A ground-state bootstrap for the XZ chain with second-neighbour bonds

Each site n ∈ ℤ has a spin ½, with Pauli matrices Xₙ, Yₙ, Zₙ, and

H = Σₙ [−XₙXₙ₊₁ − 2 ZₙZₙ₊₁ + 0.5 (XₙXₙ₊₂ + ZₙZₙ₊₂)].

Without a trial state, bound ⟨XₙXₙ₊₁⟩ and the energy per site, e, in every translation-invariant ground state.

Bounds are rounded outwards (lower ones down, upper ones up). Widths and percentages come from the printed bounds.

A ground state is stationary and no local operator A can lower its energy, so ⟨[H, A]⟩ = 0 and ⟨A†[H, A]⟩ ≥ 0. Here

[H, Xₙ] = 2i(−2Zₙ₋₁Yₙ − 2YₙZₙ₊₁ + 0.5Zₙ₋₂Yₙ + 0.5YₙZₙ₊₂),
[H, Yₙ] = 2i(−Xₙ₋₁Zₙ + 2Zₙ₋₁Xₙ + 2XₙZₙ₊₁ − ZₙXₙ₊₁ + 0.5Xₙ₋₂Zₙ − 0.5Zₙ₋₂Xₙ − 0.5XₙZₙ₊₂ + 0.5ZₙXₙ₊₂),
[H, Zₙ] = 2i(Xₙ₋₁Yₙ + YₙXₙ₊₁ − 0.5Xₙ₋₂Yₙ − 0.5YₙXₙ₊₂).

A semidefinite program over locally translation-invariant density matrices on four spins gives only ⟨XₙXₙ₊₁⟩ ≥ −1. Each line adds one equation, or the real part of one inequality, rescaled and with its strings translated to the origin. It was picked for its gain and brevity, from up to 12 violated ones tried at that step. Its value at the previous optimum and the program's new bound follow. Any last steps that gained almost nothing are left out.
- A = Z₁Z₂: ⟨X₁X₂ − X₁X₃⟩ ≥ 0 (was −2.00), and now ⟨XₙXₙ₊₁⟩ ≥ −0.334.
- A = X₁ + iY₁Z₂: ⟨2X₁X₂ + 9Z₁Z₂ − 2X₁X₃ − 6Z₁Z₃ + Z₁Z₄⟩ ≥ 4 (was 0.00), and still ⟨XₙXₙ₊₁⟩ ≥ −0.334.
- A = 2Z₁ − iX₁Y₂ − iY₁X₂: ⟨7X₁X₂ − Y₁Y₂ + Z₁Z₂ − 5X₁X₃ + 2Z₁Z₃ + X₁X₄ − Z₁Z₄⟩ ≥ 2 (was −1.25), and now ⟨XₙXₙ₊₁⟩ ≥ −0.210.
- A = 2X₁ + 2iY₁Z₂ + iZ₁Y₂: ⟨2X₁X₂ + 8Y₁Y₂ − 40Z₁Z₂ + 2X₁X₃ + 25Z₁Z₃ + 4X₁X₄ − 4Z₁Z₄⟩ ≤ −16 (was −12.82), and now ⟨XₙXₙ₊₁⟩ ≥ −0.186.

Starting afresh from ⟨XₙXₙ₊₁⟩ ≤ 1:
- A = 2X₁ + iY₁Z₂ + iZ₁Y₂: ⟨3X₁X₂ + 2Y₁Y₂ − 13Z₁Z₂ + 7Z₁Z₃ + X₁X₄ − Z₁Z₄⟩ ≤ −4 (was 4.00), and now ⟨XₙXₙ₊₁⟩ ≤ 0.847.

Starting afresh from e ≤ 2.792:
- A = X₁ + 2iY₁Z₂: ⟨8X₁X₂ + 22Z₁Z₂ − 8X₁X₃ − 13Z₁Z₃ + 2Z₁Z₄⟩ ≥ 8 (was −38.40), and now e ≤ −0.020.
- A = X₁X₂ − Y₁Y₂: ⟨X₁X₂ + 3Z₁Z₂ − X₁X₃ + 2Z₁Z₃ − Z₁Z₄⟩ ≥ 0 (was −1.95), and now e ≤ −0.314.
- A = X₁X₂ − Y₁Y₂ + Z₁Z₂: ⟨X₁X₂ + 3Z₁Z₂ + 2Z₁Z₃ − X₁X₄ − Z₁Z₄⟩ ≥ 0 (was −0.84), and now e ≤ −0.336.

The state may be averaged over complex conjugation and over the Pauli strings that commute with H, which settles many equations. With the remaining ones that fit the window (for single strings A within it), and the inequalities of all A on k adjacent spins, the bounds are as follows. Widths are those of e, relative to the estimate |e| ≈ 1.69526 from the trial state below.

spins | k | equations | ⟨XₙXₙ₊₁⟩ | e | width / |e| | time
3 | 1 | 0 | −0.251 to 1 | −1.792 to 0.001 | 106% | 0.04 s
4 | 2 | 0 | −0.116 to 0.806 | −1.792 to −0.797 | 59% | 0.06 s
5 | 3 | 6 | 0.188 to 0.488 | −1.733 to −1.154 | 34% | 0.3 s
6 | 4 | 18 | 0.324 to 0.473 | −1.733 to −1.438 | 17% | 7 s

A matrix-product state of bond dimension 32 has ⟨XₙXₙ₊₁⟩ = 0.3483 and proves e ≤ −1.69526. On six spins:

conditions | ⟨XₙXₙ₊₁⟩
equations only | −0.877 to 0.688
equations, k = 1 | −0.236 to 0.688
equations, k = 2 | −0.030 to 0.506
equations, k = 3 | 0.249 to 0.480
equations, k = 4 | 0.324 to 0.473
e ≤ −1.69526 only | 0.242 to 0.553
equations, k = 4, e ≤ −1.69526 | 0.333 to 0.425

The interval from commutators, of width 0.149, is 2.1 times narrower than the one from the trial energy, of width 0.311. On six spins positivity alone gives e ≥ −1.733, and commutators add nothing to these digits. Without a trial state, the best bounds are 0.324 ≤ ⟨XₙXₙ₊₁⟩ ≤ 0.473 and −1.733 ≤ e ≤ −1.438. They come from the first table's row for six spins. The programs' certificates are not printed.